A waveguide of width 2 with one bulge

x | 0 | 6 | 12 | 14 | 16 | 18 | 19
ceiling | 2 | 1 | −1 | −2 | −2 | −4 | −6
floor | 0 | −1 | −3 | −4 | −6 | −7 | −8

Two hard walls run straight between these heights, and level beyond them. Bound the eigenvalues λₙ of −∇² below the continuum.

Bounds are rounded outwards (lower ones down, upper ones up), and all levels with the potential V are rounded down. Gaps and percentages come from the printed numbers.

The continuum's edge is π²/4 = 2.467401. A cross-section of width w costs at least V = π²/w², so the lowest level of −f″ + Vf is a lower bound. Trial states f(x) times the local transverse ground state instead see W = V + (π²(a² + ab + b²)/3 + (a − b)²/4)/w², where a and b are the floor's and ceiling's slopes. So every level of −f″ + Wf is an upper bound (Born–Huang).

x | w | a, b | Ww²
0 to 6 | 2 | −1/6, −1/6 | 37π²/36 = 10.14
6 to 12 | 2 | −1/3, −1/3 | 10π²/9 = 10.97
12 to 14 | 2 | −1/2, −1/2 | 5π²/4 = 12.34
14 to 16 | 2 to 4 | −1, 0 | 4π²/3 + 1/4 = 13.41
16 to 18 | 4 to 3 | −1/2, −1 | 19π²/12 + 1/16 = 15.69
18 to 19 | 3 to 2 | −1, −2 | 10π²/3 + 1/4 = 33.15

At the energy edge − κ², the solution that decays on the left starts with f′/f = κ. By Sturm, a level lies lower exactly if f has a node or ends with f′/f < −κ. In unit steps, integrate with each step's least V at κ = 1.3, and with its largest W at κ = 0.67. The integration carries unrounded values.

to x | w there | least V | f′/f | largest W | f′/f
1 | 2 | 2.467 | 1.300 | 2.536 | 0.707
2 | 2 | 2.467 | 1.300 | 2.536 | 0.716
3 | 2 | 2.467 | 1.300 | 2.536 | 0.719
4 | 2 | 2.467 | 1.300 | 2.536 | 0.719
5 | 2 | 2.467 | 1.300 | 2.536 | 0.719
6 | 2 | 2.467 | 1.300 | 2.536 | 0.719
7 | 2 | 2.467 | 1.300 | 2.742 | 0.825
8 | 2 | 2.467 | 1.300 | 2.742 | 0.846
9 | 2 | 2.467 | 1.300 | 2.742 | 0.849
10 | 2 | 2.467 | 1.300 | 2.742 | 0.850
11 | 2 | 2.467 | 1.300 | 2.742 | 0.850
12 | 2 | 2.467 | 1.300 | 2.742 | 0.850
13 | 2 | 2.467 | 1.300 | 3.084 | 1.007
14 | 2 | 2.467 | 1.300 | 3.084 | 1.029
15 | 3 | 1.097 | 0.730 | 3.352 | 1.142
16 | 4 | 0.617 | 0.316 | 1.490 | 0.207
17 | 7/2 | 0.617 | 0.110 | 1.281 | −0.617
18 | 3 | 0.806 | 0.124 | 1.743 | −2.883
19 | 2 | 1.097 | 0.372 | 8.287 | node

The first ends above −1.3 with no node, so no level is below 0.7774. The second has a node, so λ₁ ≤ 2.019. These and finer steps give these levels, where with V only the first is a bound:

step | levels with V | with W
1 | 0.9787, 1.772, 2.467399 | 2.008
1/4 | 1.087, 1.970 | 1.689
1/32 | 1.127, 2.039 | 1.621

Cutting off a lead 1.5 widths down with a Robin wall of coefficient κ leaves a tail that costs at least its threshold minus κ². So λₙ is at least the smaller of that and the cut region's n-th level, which finite elements bound by Lehmann–Goerisch. The same functions, with tails that decay at the rate κ, give upper bounds. Binding is the edge minus the upper bound.

n | κ | lower | upper | binding/edge | gap/binding
1 | 0.9422 | 1.57929 | 1.57930 | 36.0% | 0.0011%

Neumann cuts at x = −1 and 20 leave level 2 at or above 2.468, so exactly one level lies below the edge. Of the binding energy of λ₁, in steps of 1/32, V gives 151%, and W gives 95%. The stepped V also has one spurious level.